Combining N-representability conditions on a budget: the valence electrons of the radical [N]=O with its N–O bond stretched to 2.95 Å

The radical NO (SMILES [N]=O), with its N–O bond stretched from 1.16 to 2.95 Å. It lies along z. We keep 11 electrons in 8 localized ROHF/cc-pVDZ orbitals of the doublet, and freeze the other 4. Filled in the mean field: 1 = pz(N), 2 = s(O), 3 = s(N), 4 = px(O), 5 = py(O). Half filled: 6 = px(N). Empty: 7 = py(N), 8 = pz(O).

H = Σ h_pq E_pq + ½ Σ (pq|rs)(E_pq E_rs − δ_qr E_ps), where E_pq = a_p†a_q + b_p†b_q, and a and b annihilate up and down electrons. Our bounds are for this finite model, defined by these rounded integrals, with h_pq = h_qp, (pq|rs) = (qp|rs) = (rs|pq) and all others zero. Repulsion integrals under 2 were replaced by their mean field. All energies are in millihartree.
h11 = −4038, h22 = −5724, h33 = −4515, h44 = −5052, h55 = −5051, h66 = −4026, h77 = −4059, h88 = −5089, h12 = −7, h13 = −147, h18 = 47, h23 = −5, h28 = 112, h38 = −18, h46 = 13, h57 = 15
(11|11) = 675, (11|22) = 188, (11|33) = 657, (11|44) = 185, (11|55) = 185, (11|66) = 622, (11|77) = 630, (11|88) = 199, (22|22) = 800, (22|33) = 180, (22|44) = 772, (22|55) = 772, (22|66) = 176, (22|77) = 177, (22|88) = 769, (33|33) = 688, (33|44) = 177, (33|55) = 178, (33|66) = 672, (33|77) = 681, (33|88) = 189, (44|44) = 802, (44|55) = 722, (44|66) = 175, (44|77) = 175, (44|88) = 720, (55|55) = 802, (55|66) = 174, (55|77) = 175, (55|88) = 720, (66|66) = 708, (66|77) = 646, (66|88) = 186, (77|77) = 729, (77|88) = 186, (88|88) = 797
(13|13) = 135, (16|16) = 35, (17|17) = 35, (18|18) = 7, (24|24) = 158, (25|25) = 158, (28|28) = 156, (36|36) = 138, (37|37) = 139, (38|38) = 2, (45|45) = 40, (48|48) = 40, (58|58) = 40, (67|67) = 36
(11|12) = −2, (11|13) = −2, (11|18) = 44, (11|28) = −24, (11|38) = 11, (11|46) = 3, (11|57) = 3, (22|13) = 26, (22|18) = −39, (22|38) = −5, (22|46) = −6, (22|57) = −7, (33|12) = −2, (33|18) = 44, (33|28) = −22, (33|38) = 13, (33|46) = 3, (33|57) = 3, (44|13) = 25, (44|18) = −36, (44|38) = −5, (44|46) = −6, (44|57) = −6, (55|13) = 25, (55|18) = −36, (55|38) = −5, (55|46) = −5, (55|57) = −7, (66|12) = −2, (66|13) = −2, (66|18) = 41, (66|28) = −21, (66|38) = 12, (66|46) = 3, (66|57) = 3, (77|12) = −2, (77|13) = −2, (77|18) = 42, (77|28) = −21, (77|38) = 13, (77|46) = 3, (77|57) = 4, (88|13) = 28, (88|18) = −40, (88|28) = −2, (88|38) = −5, (88|46) = −5, (88|57) = −6
(12|28) = −10, (13|28) = −6, (13|38) = 12, (14|48) = −2, (15|58) = −2, (16|68) = 3, (17|78) = 3, (18|38) = 2, (23|28) = −2, (24|26) = −2, (24|36) = 3, (25|27) = −2, (25|37) = 3, (36|68) = 4, (37|78) = 4

What is the best lower bound on the energy E of the lowest doublet that we can find, if the conditions that we add to P, Q and G may cost 8000 in all? The variational 2-RDM (two-electron reduced density matrix) lower bound, or bootstrap, is a semidefinite program. Its unknowns are the one- and two-body moments (expectation values), and it minimizes ⟨H⟩ under conditions that the true state meets. The moments that it finds, the minimizer, need not be those of any state. They can be taken real, and averaged over spin rotations and the changes of orbitals' signs that leave H unchanged. For an open shell, averaging over rotations makes the program smaller but the bound weaker. We start with the sum rules ⟨N⟩ = 11, ⟨E_pq N⟩ = 11⟨E_pq⟩ and ⟨S²⟩ = ¾, and with ⟨O†O⟩ ≥ 0 for every O that removes two electrons (the P condition), adds two (Q) or moves one (G).

For orbital 1, say, α1 = a1†a1, β1 = b1†b1, α1′ = 1 − α1, n1 = E11, m1 = 2 − n1, q1 = n1 − 1, S1 is its spin, and z1 and s1 project on zero and single occupation. A configuration lists the number of electrons in each orbital. The upper bound comes from a trial state, here the lowest doublet eigenvector, at −30724.773. Its main configurations, with their weights rounded down, are 12221111 98.0%, 22221110 1.7%, 02221112 0.10%, 12222101 0.04%. Numbers are computed in floating point unless they are called proved. Proved bounds are rounded outwards. Unproved energies and gains can be off by 1 in their last digit, as we round them so that they add up. Working uses the printed numbers, an expectation value given without working uses the unrounded moments, and a 0 may be a small number rounded.

P, Q and G give −30727.359, which leaves a gap of 2.586. We show a few of the moments, rounded, in units of 10⁻⁴. We mostly pick ones that differ a lot from the trial state's, or that a test below depends on.
moment | meaning | trial state | minimizer
m4 | holes in px(O) | 0 | 712
q8 | excess electrons in pz(O) | −162 | 225
S1·S8 | spin correlation of pz(N) and pz(O) | −4129 | −5175
S5·S7 | spin correlation of py(O) and py(N) | −4189 | −2440
E81 | an electron from pz(N) to pz(O) | −1148 | −1526
E51E87 | electrons from pz(N) to py(O) and from py(N) to pz(O) | −19 | −5380
E81E57 | electrons from pz(N) to pz(O) and from py(N) to py(O) | −10 | 5342
Against the trial state, the minimizer changes the terms of H that move no electrons by +5.77. Among the others, it saves most on moving an electron from pz(N) to pz(O) (−6.15).

Erdahl's T1 condition is ⟨O†O + OO†⟩ ≥ 0 for any sum O of products of three annihilators. The three-body terms cancel. T2 is like T1, but for products of a creator followed by two annihilators. The negative eigenvalues of the whole T1 matrix, over spin orbitals, add up to −9082 in those units, with most weight on products of the orbitals 177 (11%), 167 (10%), 117 (9%) and 568 (9%). Those of T2 add up to −69138, led by 8†17 (5%), 8†18 (5%), 1†58 (4%) and 8†78 (3%).

To find the numbered tests, we scan thousands of simple inequalities at the minimizer, and pick a few that it breaks, favouring short ones with a large estimated gain.

(1) This tests the amplitude for moving two electrons from pz(N) and py(N) to py(O) and pz(O) with the T1 operators u = a1a7b7 and v = a5b7a8, writing (u,v) for ⟨u†v + vu†⟩.
(u,u) = ⟨α1α7β7 + α1′α7′β7′⟩ = ⟨1 − α1 − α7 − β7 + α1α7 + α1β7 + α7β7⟩ = 10000 − 5087 − 4985 − 4985 + 3353 + 1728 + 1 = 25
(v,v) = ⟨α5β7α8 + α5′β7′α8′⟩ = ⟨1 − α5 − β7 − α8 + α5β7 + α5α8 + β7α8⟩ = 10000 − 5180 − 4985 − 5113 + 3384 + 3444 + 4040 = 5590
(u,v) = ⟨−a5†a8†a7a1⟩ = 1787
For O = 5u − v, (O,O) = 25(25) + 5590 − 10(1787) = −11655, which is impossible. The trial state gives 6113.

(2) The spin of pz(O) can't pair fully with pz(N), px(N) and py(N) at once. They have spin j ≤ 3/2, and its product with a spin ½ is at least −(j + 1)/2. So S8·(S1 + S6 + S7) ≥ −(5/4) s8.
⟨(5/4) s8 + S1·S8 + S6·S8 + S7·S8⟩ = (5/4)(9569) + (−5175) + (−4483) + (−4472) ≈ −2169, which is impossible. The trial state gives 2.5.

(3) X = q1 + q8, the electrons in pz(N) and pz(O) less 2, takes integer values, so X² ≥ X.
⟨X⟩ = ⟨q1 + q8⟩ = 175 + 225 = 400
⟨X²⟩ = ⟨2 − s1 − s8 + 2 q1q8⟩ = 20000 − 9796 − 9569 + 2(−162) = 311
⟨½X(X − 1)⟩ = ½(311) − ½(400) = −44.5, which is impossible. The trial state gives 1.

(4) This tests the amplitude for moving two electrons from pz(N) and py(N) to py(O) and pz(O) with the T1 operators u = a1a7b7, v = a5b7a8 and w = a7b7a8.
(u,u) = ⟨α1α7β7 + α1′α7′β7′⟩ = ⟨1 − α1 − α7 − β7 + α1α7 + α1β7 + α7β7⟩ = 25
(v,v) = ⟨α5β7α8 + α5′β7′α8′⟩ = ⟨1 − α5 − β7 − α8 + α5β7 + α5α8 + β7α8⟩ = 5590
(w,w) = ⟨α7β7α8 + α7′β7′α8′⟩ = ⟨1 − α7 − β7 − α8 + α7β7 + α7α8 + β7α8⟩ = 17
(u,v) = ⟨−a5†a8†a7a1⟩ = 1787
(u,w) = ⟨−a8†a1 + a8†a1α7 + a8†a1β7⟩ = −136
(v,w) = ⟨−a7†a5 + a7†a5β7 + a7†a5α8⟩ = −139
For O = 5u − v + w, (O,O) = 25(25) + 5590 + 17 − 10(1787) + 10(−136) − 2(−139) = −12720, which is impossible. The trial state gives 6290.

T2′ extends T2 by letting each of its two squares add its own single annihilators, on any of the same orbitals, to O. Braces limit O to some orbitals. Three sets in braces give the orbitals for each of O's three factors. We can ask that a few orbitals have a positive reduced density matrix, with only the electron numbers and spins that the other orbitals can complete. Its higher moments are new unknowns, shared with any other condition on those orbitals.
A condition's cost is its number of Lagrange multipliers: one for an equation or inequality, and r(r + 1)/2 for each spin block with r rows, which makes 6304 for P, Q and G. Its least eigenvalue is that of its matrix at the current minimizer, in the moments' units, with a row for each distinct product of operators. Its gain is the rise in the bound when we add it and solve again. A density matrix has a row for each allowed state. Higher moments are chosen to make the least eigenvalue as large as possible, even where kept conditions share them.
These are the candidates, each tried on its own. Some come from the tests. The others are of types drawn at random, with any orbitals picked from many choices for a large estimated gain, at this minimizer or at the one with another candidate added.
condition | cost | least eigenvalue | gain
(a) (3) alone | 1 | – | 0.024
(b) T2′ on {1,7,8} | 606 | −227 | 0.212
(c) density matrix of {1,5,7,8} | 847 | −28 | 1.285
(d) density matrix of {1,6,7,8} | 847 | −24 | 0.831
(e) T2′ on {1,6,7,8}†{1,6,8}{1,7,8} | 2380 | −1320 | 0.717
(f) T2 on {1,5,7,8} | 2380 | −1197 | 1.086
(g) T2′ on {1,5,7,8}†{1,7,8}{1,5,7,8} | 2646 | −1441 | 1.221
(h) T1 on {1,3,4,5,6,8} | 2695 | −267 | 0.447

Do the gains add? We try some pairs.
conditions | cost | sum of their gains | gain together
(a) and (b) | 607 | 0.236 | 0.213
(a) and (d) | 848 | 0.855 | 0.831
(a) and (e) | 2381 | 0.741 | 0.717
(b) and (c) | 1453 | 1.497 | 1.285
(b) and (h) | 3301 | 0.659 | 0.805
(c) and (d) | 1694 | 2.116 | 1.972
(c) and (g) | 3493 | 2.506 | 1.285
(d) and (h) | 3542 | 1.278 | 1.158
(e) and (f) | 4760 | 1.803 | 1.684
(e) and (h) | 5075 | 1.164 | 1.047
(f) and (h) | 5075 | 1.533 | 1.816
(g) and (h) | 5341 | 1.668 | 1.941
Of these pairs, (c) and (g) overlap most, by 1.221. (f) and (h) help each other most, by 0.283.

These are all the combinations that fit the budget and leave no room for another candidate.
conditions | cost | sum of their gains | gain together
(a), (b), (c), (d), (e) and (f) | 7061 | 4.155 | 1.972
(a), (b), (c), (d), (e) and (g) | 7327 | 4.290 | 1.972
(a), (b), (c), (d), (e) and (h) | 7376 | 3.516 | 2.253
(a), (b), (c), (d), (f) and (g) | 7327 | 4.659 | 1.972
(a), (b), (c), (d), (f) and (h) | 7376 | 3.885 | 2.253
(a), (b), (c), (d), (g) and (h) | 7642 | 4.020 | 2.253
(a), (e), (f) and (g) | 7407 | 3.048 | 1.810
(a), (e), (f) and (h) | 7456 | 2.274 | 2.070
(a), (e), (g) and (h) | 7722 | 2.409 | 2.132
(a), (f), (g) and (h) | 7722 | 2.778 | 1.941
We keep (a), (b), (c), (d), (e) and (h). Adding up the separate gains would have chosen (a), (b), (c), (d), (f) and (g), and lost 0.281.

The gap is now 0.333. What is still wrong with the minimizer?
moment | meaning | trial state | minimizer
m4 | holes in px(O) | 0 | 106
q8 | excess electrons in pz(O) | −162 | −86
m3q6 | holes in s(N) times excess electrons in px(N) | 0 | 4
E81 | an electron from pz(N) to pz(O) | −1148 | −1191
E56E76 | electrons from px(N) to py(O) and from px(N) to py(N) | 0 | 107
Against the trial state, the minimizer changes the terms of H that move no electrons by +0.82. Among the others, it saves most on moving an electron from pz(N) to pz(O) (−0.33), then an electron from s(N) to pz(O) (−0.14), then two electrons from s(N) to pz(N) and pz(O) (−0.14).

The negative eigenvalues of T1 add up to −558, led by 566 (15%), 577 (12%), 667 (11%) and 557 (8%). Those of T2 add up to −2240, led by 7†66 (6%), 6†67 (5%), 5†66 (4%) and 6†77 (4%).

(5) This tests the amplitude for moving two electrons from px(N) to py(O) and py(N) with the T1 operators u = a5a7b7, v = a6b6a7 and w = a5a6b6.
(u,u) = ⟨α5α7β7 + α5′α7′β7′⟩ = ⟨1 − α5 − α7 − β7 + α5α7 + α5β7 + α7β7⟩ = 0
(v,v) = ⟨α6β6α7 + α6′β6′α7′⟩ = ⟨1 − α6 − β6 − α7 + α6β6 + α6α7 + β6α7⟩ = 1
(w,w) = ⟨α5α6β6 + α5′α6′β6′⟩ = ⟨1 − α5 − α6 − β6 + α5α6 + α5β6 + α6β6⟩ = 5
(u,v) = ⟨−a5†b7†b6a6⟩ = −53
(u,w) = ⟨a7†b7†b6a6⟩ = 0
(v,w) = ⟨−a7†a5 + a7†a5α6 + a7†a5β6⟩ = 15
For O = 2u + 2v − w, (O,O) = 4(0) + 4(1) + 5 + 8(−53) − 4(0) − 4(15) = −475, which is impossible. The trial state gives 1.1.

(6) X = m3 − q6 − q7, or 4 less the electrons in s(N), px(N) and py(N), takes integer values, so X² ≥ X.
⟨X⟩ = ⟨m3 − q6 − q7⟩ = 6 − 0 − (−11) = 17
⟨X²⟩ = ⟨2 + m3 + 2 z3 − s6 − s7 − 2 m3q6 − 2 m3q7 + 2 q6q7⟩ = 20000 + 6 + 2(3) − 9995 − 9988 − 2(4) − 2(2) + 2(−3) = 11
⟨½X(X − 1)⟩ = ½(11) − ½(17) = −3, which is impossible. The trial state gives 0.7.

Leaving out each addition in turn would lose 0.000, 0.000, 1.095, 0.032, 0.000 and 0.281. So T2′ on {1,6,7,8}†{1,6,8}{1,7,8}, for one, could now be dropped. For comparison, P, Q and G would leave 0.724 with all of T1 at a cost of 15792, or 0.054 with all of T2′ at a cost of 164856.

For the member of the multiplet with Sz = S, which S₊ annihilates, instead of the average over rotations, P, Q and G alone would cost 18200 and leave an energy gap of 1.330.

For the conditions that we kept, the Lagrange multipliers write H as a constant plus terms with nonnegative expectation values (a sum-of-squares certificate, too long to print). Rounding them and the trial state, checking in exact arithmetic and rounding the result outwards proves −30725.106 ≤ E ≤ −30724.772.
Evaluating the certificate in the trial state shows where the remaining gap is, rounded so as to add up: 0.001 in P, 0.136 in Q, 0.117 in G, 0.030 in the density matrix of {1,5,7,8}, 0.016 in the density matrix of {1,6,7,8} and 0.033 in T1 on {1,3,4,5,6,8}. The other conditions have under 0.001 each.